A renormalized lower bound for the spin-1 XXZ chain with single-ion anisotropy

Each site n ∈ ℤ has a spin Sₙ of length 1 (ħ = 1), and

H = Σₙ [SˣₙSˣₙ₊₁ + SʸₙSʸₙ₊₁ + 0.25 [SᶻₙSᶻₙ₊₁ + (Sᶻₙ)²]].

Bound the ground-state energy per site, e, by consistent marginals that a matrix-product tensor compresses.

Bounds are rounded outwards (lower ones down, upper ones up). Gaps come from the printed numbers.

Turning every second spin by π about y makes the summand −SˣₙSˣₙ₊₁ + SʸₙSʸₙ₊₁ − 0.25 SᶻₙSᶻₙ₊₁ + 0.25 (Sᶻₙ)², and all below is in that frame. Take the matrix-product state with A(+) = [[−4, −3], [−3, −1]], A(0) = [[7, 0], [0, −4]] and A(−) = [[−4, 3], [3, −1]]. On the entries 11, 12, 22 of a symmetric M, its transfer map M → ΣAMAᵀ is [[81, 0, 18], [0, −2, 0], [18, 0, 18]], with leading eigenvalue (99 + 9√65)/2 ≈ 85.78. Contracting with the fixed point [[0.790, 0], [0, 0.210]] (shown rounded) on both sides gives ⟨SˣₙSˣₙ₊₁⟩ = 0.79737, ⟨SʸₙSʸₙ₊₁⟩ = −0.29706, ⟨SᶻₙSᶻₙ₊₁⟩ = 0.16631 and ⟨(Sᶻₙ)²⟩ = 0.45412, so e ≤ −1.0224. Bond dimension χ = 48 gives e ≤ −1.0430. The best product state found has −0.8789, which puts the correlation energy at about 0.1641. Gaps to −1.0430, in brackets below, are fractions of that.

Minimizing the energy over density matrices of a window whose left and right marginals agree gives e ≥ −1.415 on 2 sites (227%), −1.159 on 3 (71%), −1.110 on 4 (41%) and −1.085 on 5 (26%), the last in 2 s.

Beyond four sites, keep only ω = (1⊗W⊗1)ρ(1⊗W⊗1)ᵀ, of side 9χ², where W sends the inner spins to the product of their matrices: ++ → [[25, 15], [15, 10]], +0 → [[−28, 12], [−21, 4]], +− → [[7, −9], [9, −8]], 0+ → [[−28, −21], [12, 4]], 00 → [[49, 0], [0, 16]], 0− → [[−28, 21], [−12, 4]], −+ → [[7, 9], [−9, −8]], −0 → [[−28, −12], [21, 4]], −− → [[25, −15], [−15, 10]], and so on. If R and L multiply in one more spin's matrix on the right and on the left, the next length's ω′ ⪰ 0 has tr_right ω′ = (1⊗R)ω(1⊗R)ᵀ and tr_left ω′ = (L⊗1)ω(L⊗1)ᵀ. The state is also averaged over the rotation by π about z and the rotation by π about x, which the four-site ρ must respect. The true state meets all these conditions whatever the tensor, so each entry below is a lower bound on e. A column ends when it stalls, closes the gap or grows costly.

sites | side of ρ | the tensor above | a χ = 3 tensor with energy −1.0377
6 | 729 | −1.073 (18%), 0.3 s | −1.072 (18%), 2 s
8 | 6561 | −1.064 (13%), 0.5 s | −1.060 (10%), 5 s
12 | 3¹² | −1.060 (10%), 0.8 s | −1.0514 (5.1%), 10 s
16 | 3¹⁶ | −1.060 (10%), 1 s | −1.0493 (3.8%), 17 s
24 | 3²⁴ | −1.060 (10%), 2 s | −1.0483 (3.2%), 32 s

Compression leaves a gap of 0.0053 at best in this table, 7.9 times smaller than the 0.0420 of five full sites. A random χ = 2 tensor gives −1.081 (23%) on 12 sites. Altogether −1.0483 ≤ e ≤ −1.0430. The lower bound comes from the table's entry for 24 sites and χ = 3, and the upper from the state with χ = 48, by separate certificates that are not printed.

uncertified mean, in the turned frame | optimum on 24 sites, χ = 3 | a trial state of large χ
SˣₙSˣₙ₊₁ | 0.5701 | 0.5854
SʸₙSʸₙ₊₁ | −0.5469 | −0.5276
SᶻₙSᶻₙ₊₁ | 0.1966 | 0.1909
(Sᶻₙ)² | 0.4720 | 0.4708